The order of the low levels of He₂H³⁺ (line, R = 1.25 bohr)

Two electrons move in the continuum around fixed nuclei: He(1), He(2) and H lie on a line in that order, with spacing R, where R = 1.25. In atomic units Ĥ = h₁ + h₂ + 1/r₁₂, with h = −∇²/2 − 2/r_He(1) − 2/r_He(2) − 1/r_H. Energies omit the nuclear repulsion, 2/1.25 + 4/1.25 + 2/2.5 = 5.6. The point group is C∞v, of whose rotations about the z axis only multiples of 45° are used to sort the states. Levels are numbered 1¹Σ⁺, 2¹Σ⁺, … in each sector. How much of their order can be proved?

Bounds are rounded outwards (lower ones down, upper ones up). Gaps come from the printed numbers.

The states of h below −0.59 are counted by the eigenvalues above 1 of its Birman–Schwinger kernel. Expanding that in 1950 Sturmians, with a bound on the rest, shows that eigenvalue number 31 is at most 0.972, so there are only 30: 10×σ + 6×π + 3×δ + φ. Gaussian orbitals |i⟩ approximate those, and 3×σ + 2×π more allow for correlation. Bounds on their residuals prove h ≥ Σ eᵢ|i⟩⟨i| − 0.59(1 − P), where P projects on all 37. These are the main ones used below, with their radius about the centre of charge, their mean inverse distance from each kind of centre (which shows where they sit) and their e:

orbital | √⟨r²⟩ | ⟨1/r_He(1)⟩ | ⟨1/r_He(2)⟩ | ⟨1/r_H⟩ | e
1σ | 0.884 | 1.27 | 1.75 | 0.65 | −4.583
2σ | 1.23 | 1.60 | 1.21 | 0.69 | −3.422
3σ | 1.86 | 0.56 | 0.91 | 1.19 | −2.141
1π | 1.62 | 0.68 | 0.78 | 0.52 | −2.117
4σ | 2.3 | 0.64 | 0.55 | 0.50 | −1.613
5σ | 2.8 | 0.58 | 0.51 | 0.37 | −1.359

Without repulsion a configuration has its bare energy, the sum of its e. A state with an electron outside P is only known to lie above −4.583 − 0.59 = −5.173, a ceiling on every bound from these orbitals. Bazley's projection restores part of the repulsion: by Cauchy–Schwarz, 1/r₁₂ is at least the operator that is (Q r₁₂ Q)⁻¹ on a set Q of configurations and 0 elsewhere, so that replacement lowers every level. Here Q holds all 1369 products, and the true Ĥ in the same space gives upper bounds (22 s). Each gap is relative to the level's distance below the one-electron ion at −4.581.

level | leading configuration (uncertified) | its bare energy | lower | upper | gap
1¹Σ⁺ | (1σ)² 96% | −4.583 − 4.583 = −9.166 | −8.142 | −8.080 | 1.8%
1³Σ⁺ | 1σ 2σ 99% | −4.583 − 3.422 = −8.005 | −7.337 | −7.318 | 0.69%
2¹Σ⁺ | 1σ 2σ 92% | −4.583 − 3.422 = −8.005 | −6.941 | −6.842 | 4.4%
2³Σ⁺ | 1σ 3σ 97% | −4.583 − 2.141 = −6.724 | −6.177 | −6.160 | 1.1%
3¹Σ⁺ | 1σ 3σ 59% | −4.583 − 2.141 = −6.724 | −6.123 | −6.065 | 3.9%
1³Π | 1σ 1π 97% | −4.583 − 2.117 = −6.700 | −6.095 | −6.079 | 1.1%
1¹Π | 1σ 1π 93% | −4.583 − 2.117 = −6.700 | −6.013 | −5.977 | 2.6%
4¹Σ⁺ | (2σ)² 49% | −3.422 − 3.422 = −6.844 | −5.953 | −5.884 | 5.3%
3³Σ⁺ | 1σ 4σ 94% | −4.583 − 1.613 = −6.196 | −5.722 | −5.705 | 1.5%
5¹Σ⁺ | 1σ 4σ 73% | −4.583 − 1.613 = −6.196 | −5.682 | −5.625 | 5.5%
4³Σ⁺ | 1σ 5σ 92% | −4.583 − 1.359 = −5.942 | −5.533 | −5.514 | 2.0%

The same calculation puts every other level at −5.513 or above, so exactly 5·1 + 1·2 + 4·3 + 1·6 = 25 states lie lower, counting each level's spin and spatial degeneracy. The proved order is 1¹Σ⁺ < 1³Σ⁺ < 2¹Σ⁺ < 2³Σ⁺ < {3¹Σ⁺, 1³Π} < 1¹Π < 4¹Σ⁺ < 3³Σ⁺ < 5¹Σ⁺ < 4³Σ⁺, with overlapping enclosures in braces.

Separate Temple–Lehmann bounds with correlated Gaussians narrow 1¹Σ⁺ to [−8.0861946, −8.0861618], 1³Σ⁺ to [−7.3202832, −7.3202454] and 1³Π to [−6.081708, −6.081262].

Where one configuration makes up at least half of both a triplet and a singlet of the same symmetry, the best of these enclosures test Hund's rule. The means are those of the pure configuration in each spin:

configuration | levels | ⟨r₁₂⟩ | ⟨1/r₁₂⟩ | singlet − triplet | lower level
1σ 2σ | 1³Σ⁺, 2¹Σ⁺ | 1.63, 1.05 | 0.703, 1.29 | [0.3792454, 0.4782832] | triplet
1σ 3σ | 2³Σ⁺, 3¹Σ⁺ | 2.00, 1.93 | 0.588, 0.764 | [0.037, 0.112] | triplet
1σ 1π | 1³Π, 1¹Π | 1.80, 1.60 | 0.651, 0.807 | [0.068262, 0.104708] | triplet
1σ 4σ | 3³Σ⁺, 5¹Σ⁺ | 2.26, 2.24 | 0.515, 0.571 | [0.023, 0.097] | triplet